Replacing the long-range repulsion in a C₁₂H₁₂ non-Kekulé diradical with one square by a short-range lower bound

The molecule is C₁₂H₁₂, with the SMILES [CH2]C=CC1=CC(C=CC([CH2])=C)=C1. Its 12 carbons, numbered in that order, have one π orbital each, and the 12 bonds are 1–2–…–10, 4–12, 6–12 and 9–11. The Hamiltonian is H = −t Σ hᵢⱼ + U Σ nᵢ↑nᵢ↓ + Σ Vᵢⱼ(nᵢ − 1)(nⱼ − 1), where hᵢⱼ = Σσ (c†ᵢσ cⱼσ + h.c.) hops along a bond. Here t = 2.4 eV and U = 11.26 eV. The geometry is idealized as flat, with bonds of 1.4 Å, regular rings, radial bonds from the rings and 120° angles in the chains; 1–2–3–4, 2–3–4–5, 12–6–7–8, 6–7–8–9 and 7–8–9–11 are trans. The last sum has each pair of atoms once. At r Å apart, Vᵢⱼ is Ohno's form U/√(1 + (Ur/14.4)²) rounded to 0.01 eV, which at the shortest distances gives 7.59 eV at 1.40 Å, 6.11 eV at 1.98 Å and 5.25 eV at 2.425 Å.

E₀ is the lowest energy of this finite Pariser–Parr–Pople model with 12 π electrons. How much of the repulsion can a short-range model keep, while staying below it as an operator?

Bounds are rounded outwards (lower ones down, upper ones up), and the uniform repulsion W is rounded down. Errors come from the printed numbers.

Up to one-body terms the repulsion is ½Σᵢⱼ Vᵢⱼnᵢnⱼ, with Vᵢᵢ = U. Some of its rows are:
atom 1: 11.26, 7.59, 5.25, 3.67, 2.79, 2.50, 2.03, 1.79, 1.53, 1.46, 1.38, 3.08
atom 2: 7.59, 11.26, 7.59, 5.25, 3.60, 3.24, 2.50, 2.13, 1.79, 1.70, 1.58, 4.30
atom 3: 5.25, 7.59, 11.26, 7.59, 4.99, 3.98, 2.91, 2.50, 2.03, 1.87, 1.79, 4.99
atom 4: 3.67, 5.25, 7.59, 11.26, 7.59, 6.11, 3.98, 3.24, 2.50, 2.28, 2.13, 7.59
atom 5: 2.79, 3.60, 4.99, 7.59, 11.26, 7.59, 4.99, 4.30, 3.08, 2.65, 2.60, 6.11
atom 6: 2.50, 3.24, 3.98, 6.11, 7.59, 11.26, 7.59, 5.25, 3.67, 3.28, 2.87, 7.59

Put xᵢ = nᵢ − 1, so that Σxᵢ = 0; all eigenvalues below are on such neutral vectors. If V − W is positive semidefinite on them, dropping ½x·(V − W)x can only lower the energy. This is Onsager's argument, and it leaves the repulsion W and a one-body potential. The simpler model's ground state, tried in the full H, also gives an upper bound. A uniform on-site W can be as large as V's least eigenvalue, 1.796 eV, whose charge pattern is (0.01, −0.12, 0.23, −0.47, 0.37, −0.50, 0.30, −0.22, 0.19, −0.10, −0.06, 0.36). With W = 1.79 eV, the dropped term's mean in H's numerical ground state is spread over V's eigenvectors as follows.

eigenvalue v | ⟨x²⟩ along it | ½(v − 1.79)⟨x²⟩
1.796 | 0.6125 | 0.002
2.140 | 0.6098 | 0.107
2.465 | 0.5435 | 0.183
3.079 | 0.5119 | 0.330
3.971 | 0.4489 | 0.490
5.096 | 0.3054 | 0.505
5.905 | 0.2534 | 0.521
6.070 | 0.2497 | 0.534
8.461 | 0.1568 | 0.523
15.481 | 0.0863 | 0.591
23.997 | 0.0349 | 0.388

A small semidefinite program then chooses, for each of three ranges, a W that is positive semidefinite on neutral vectors and makes that mean nearly least, and V − W ⪰ 0 is checked exactly after rounding. The longest-ranged W is not shown. The table has each entry where some W isn't 0.

atom or pair | V | W on-site | W up to one bond
1 | 11.26 | 5.97 | 7.34
2 | 11.26 | 0.34 | 4.39
3 | 11.26 | 3.76 | 3.33
4 | 11.26 | 0.18 | 4.34
5 | 11.26 | 3.10 | 4.57
6 | 11.26 | 0.49 | 2.79
7 | 11.26 | 2.18 | 4.19
8 | 11.26 | 2.57 | 4.44
9 | 11.26 | 0.11 | 4.25
10 | 11.26 | 4.81 | 5.71
11 | 11.26 | 5.80 | 5.02
12 | 11.26 | 3.22 | 4.27
1–2 | 7.59 | 0 | 2.53
2–3 | 7.59 | 0 | 0.62
3–4 | 7.59 | 0 | 1.28
4–5 | 7.59 | 0 | 1.48
4–12 | 7.59 | 0 | 1.25
5–6 | 7.59 | 0 | 0.66
6–7 | 7.59 | 0 | 1.13
6–12 | 7.59 | 0 | 0.51
7–8 | 7.59 | 0 | 1.40
8–9 | 7.59 | 0 | 1.33
9–10 | 7.59 | 0 | 1.49
9–11 | 7.59 | 0 | 1.39

Each interacting model's energy is certified by Barta's inequality in Lieb's cone of spin-reflection-positive states, in about 18 s. The best determinant found, which breaks spin symmetry with |n↑ − n↓| up to 0.72, gives −22.318 eV, which is 1.312 eV above the last row's upper bound. Errors are measured from that bound, as shares of this correlation energy.

W | largest eigenvalue of V − W | dropped term's mean in H's state | Σ⟨nᵢ↑nᵢ↓⟩ in the simpler model | E₀ ≥ | E₀ ≤ | lower bound's error
none (Hartree) | 24.00 | 7.586 | degenerate | −33.281 | – | 736%
uniform on-site | 22.21 | 4.174 | 2.39 | −28.679 | −22.439 | 385%
on-site | 21.44 | 3.068 | 2.20 | −27.294 | −22.799 | 279%
up to one bond | 16.89 | 1.480 | 2.08 | −25.310 | −23.371 | 128%
up to two bonds | 10.66 | 0.647 | 1.98 | −24.326 | −23.572 | 53%
all of V | 0.00 | 0.000 | 1.91 | −23.631 | −23.630 | –

Cutting V off in the fluctuations x, while keeping the one-body potential, isn't safe. Taking U alone or U and the bonds' Vᵢⱼ as W leaves least eigenvalues of −9.46 and −10.67 eV in V − W, and gives energies of about −13.897 and −33.480 eV, the first of which is above E₀.